Bottom of the lowest band, from local energies, in a rhombohedral lattice with space group R3

A particle in the infinite continuum has H = −∇² + V, where

V = 0.1 C₁ + 0.1 C₂ + 0.1 C₃
C₁ = cos(x + z) + cos(y − z) + cos(x − y − z)
C₂ = sin(x − 2z) − sin(y + 2z) − sin(x − y + 2z)
C₃ = sin(2x − y) − sin(x − 2y) − sin(x + y)

The coordinates are the phases bᵢ·r of the conventional cell's reciprocal basis, so ∇² = ∂x² + ∂x∂y + ∂y² + 0.25∂z², with energies in units of ħ²b₁²/2m. Reciprocal vectors G = (h, j, l) have integer entries with j + l − h divisible by 3, and |G|² = h² + hj + j² + 0.25l². Bound the least energy E₀, which is measured from V's mean.

Bounds and percentage ranges are rounded outwards (lower limits down, upper ones up). Percentages come from the printed numbers.

Term by term V ≥ −(0.1×3 + 0.1×3 + 0.1×3) = −0.9, and subdividing the cell proves V ≥ v = −0.529. To improve on E₀ ≥ −0.529, write H = (∇ + ∇S)†·(∇ + ∇S) + ε, with S real and periodic. Here ε = V + ∇²S − |∇S|² is the local energy of exp(−S). The first term is nonnegative and annihilates exp(−S), so min ε ≤ E₀ ≤ max ε (Barta).

Build S from C₁, C₂ and C₃. Each symmetrized wave C below has −∇²C = tC, so its coefficient in ∇Cᵢ·∇Cⱼ is that in CᵢCⱼ times (tᵢ + tⱼ − t)/2.

wave | t | size at most
C₁ | 1.25 | 3
C₂ | 2 | 3
C₃ | 3 | 3
C₄ = sin(x + z) − sin(y − z) − sin(x − y − z) | 1.25 | 3
C₅ = cos(x − 2z) + cos(y + 2z) + cos(x − y + 2z) | 2 | 3
C₆ = sin 3z | 2.25 | 1
C₇ = cos(2x − y) + cos(x − 2y) + cos(x + y) | 3 | 3
C₈ = sin(2x − z) − sin(2y + z) − sin(2x − 2y + z) | 4.25 | 3
C₉ = cos(2x + 2z) + cos(2y − 2z) + cos(2x − 2y − 2z) | 5 | 3
C₁₀ = cos(x + 4z) + cos(y − 4z) + cos(x − y − 4z) | 5 | 3
C₁₁ = sin(2x − y + 3z) − sin(x − 2y − 3z) − sin(x + y − 3z) | 5.25 | 3
C₁₂ = sin(2x − y − 3z) − sin(x − 2y + 3z) − sin(x + y + 3z) | 5.25 | 3
C₁₃ = sin(3x − y + z) − sin(2x − 3y − z) − sin(x + 2y − z) | 7.25 | 3
C₁₄ = sin(3x − 2y − z) − sin(2x + y + z) − sin(x − 3y + z) | 7.25 | 3
C₁₅ = cos(3x − y − 2z) + cos(2x − 3y + 2z) + cos(x + 2y + 2z) | 8 | 3
C₁₆ = cos(3x − 2y + 2z) + cos(2x + y − 2z) + cos(x − 3y − 2z) | 8 | 3
C₁₇ = cos(2x − 4z) + cos(2y + 4z) + cos(2x − 2y + 4z) | 8 | 3
C₁₈ = cos 3x + cos 3y + cos(3x − 3y) | 9 | 3
C₁₉ = cos(4x − 2y) + cos(2x − 4y) + cos(2x + 2y) | 12 | 3

C₁² = 3/2 + C₅ + C₇ + (1/2) C₉, so |∇C₁|² = 15/8 + (1/4) C₅ − (1/4) C₇ − (5/8) C₉
C₁C₂ = −C₄ − (3/2) C₆ + (1/2) C₈ − (1/2) C₁₁ + (1/2) C₁₂, so ∇C₁·∇C₂ = −C₄ − (3/4) C₆ − (1/4) C₈ + (1/2) C₁₁ − (1/2) C₁₂
C₁C₃ = (1/2) C₁₃ + (1/2) C₁₄, so ∇C₁·∇C₃ = −(3/4) C₁₃ − (3/4) C₁₄
C₂² = 3/2 + C₇ − C₁₀ − (1/2) C₁₇, so |∇C₂|² = 3 + (1/2) C₇ + (1/2) C₁₀ + C₁₇
C₂C₃ = −(1/2) C₁₅ + (1/2) C₁₆, so ∇C₂·∇C₃ = (3/4) C₁₅ − (3/4) C₁₆
C₃² = 3/2 − C₇ + C₁₈ − (1/2) C₁₉, so |∇C₃|² = 9/2 − (3/2) C₇ − (3/2) C₁₈ + (3/2) C₁₉

For S = s₁C₁ + s₂C₂ + s₃C₃, ε has mean −1.875 s₁² − 3 s₂² − 4.5 s₃², and its terms include C₁ times 0.1 − 1.25 s₁, C₂ times 0.1 − 2 s₂ and C₃ times 0.1 − 3 s₃.

The coefficients 0.08, 0.05 and 1/30 would make ∇²S cancel V. Tuned for a term-by-term estimate, S = 0.08 C₁ + 0.05 C₂ + 0.033 C₃ gives
ε = −0.0244005 + 0.001 C₃ + 0.008 C₄ − 0.0016 C₅ + 0.006 C₆ + 0.0019835 C₇ + 0.002 C₈ + 0.004 C₉ − 0.00125 C₁₀ − 0.004 C₁₁ + 0.004 C₁₂ + 0.00396 C₁₃ + 0.00396 C₁₄ − 0.002475 C₁₅ + 0.002475 C₁₆ − 0.0025 C₁₇ + 0.0016335 C₁₈ − 0.0016335 C₁₉.
The waves add up to at most 0.14542 in size, so E₀ ≥ −0.1699.

Tuned for the true minimum, S = 0.068 C₁ + 0.05 C₂ + 0.031 C₃ gives
ε = −0.0204945 + 0.015 C₁ + 0.007 C₃ + 0.0068 C₄ − 0.001156 C₅ + 0.0051 C₆ + 0.0013475 C₇ + 0.0017 C₈ + 0.00289 C₉ − 0.00125 C₁₀ − 0.0034 C₁₁ + 0.0034 C₁₂ + 0.003162 C₁₃ + 0.003162 C₁₄ − 0.002325 C₁₅ + 0.002325 C₁₆ − 0.0025 C₁₇ + 0.0014415 C₁₈ − 0.0014415 C₁₉.
At (0, 0, π), ε ≈ −0.0675, and subdivision proves −0.0728 ≤ ε ≤ 0.039 everywhere.

Since min ε is concave in S, it can be maximized numerically, and then proved by subdivision. The listed waves join S in order of their terms' sizes in the last ε above. The shortfall is measured from the upper end of −0.02459 ≤ E₀ ≤ −0.02458, which Ritz's method and a Schur complement give in 513 fully symmetric functions (the ground state is positive, so it has that symmetry).

waves in S | rounded coefficients of C₁, C₂, C₃ | E₀ ≥ | relative shortfall | time
C₁, C₂ and C₃ | 0.067, 0.050, 0.031 | −0.0728 | 196% | 0.2 s
+ C₄, C₁₁ | 0.074, 0.048, 0.031 | −0.0565 | 130% | 0.2 s
+ C₁₂, C₁₃, C₁₄ | 0.072, 0.048, 0.030 | −0.0559 | 127% (little gain) | 0.5 s
+ C₆, C₉, C₁₅, C₁₆, C₁₇ | 0.079, 0.051, 0.032 | −0.0362 | 47% | 1.0 s
+ C₅, C₇, C₈, C₁₀, C₁₈, C₁₉ | 0.080, 0.050, 0.033 | −0.0277 | 13% | 0.8 s
+ 19 more from the previous row's ε | 0.080, 0.050, 0.033 | −0.0268 | 9.0% | 1.1 s

The dual of the first row minimizes the energy over densities subject only to the uncertainty relation ⟨−∇²⟩ ≥ (25/64) ⟨C₁⟩²/⟨15/8 + (1/4) C₅ − (1/4) C₇ − (5/8) C₉⟩ and those for other mixtures of C₁, C₂ and C₃. These means are uncertified:

mean of | relaxed density | ground state
C₁ | −0.68 | −0.24
C₂ | −0.45 | −0.15
C₃ | −0.21 | −0.10
−∇² | 0.061 | 0.025

Second-order perturbation theory gives −0.1²×(3/2)/1.25 − 0.1²×(3/2)/2 − 0.1²×(3/2)/3 ≈ −0.02450, which is provably too high, by 0.32% to 0.37% of |E₀|.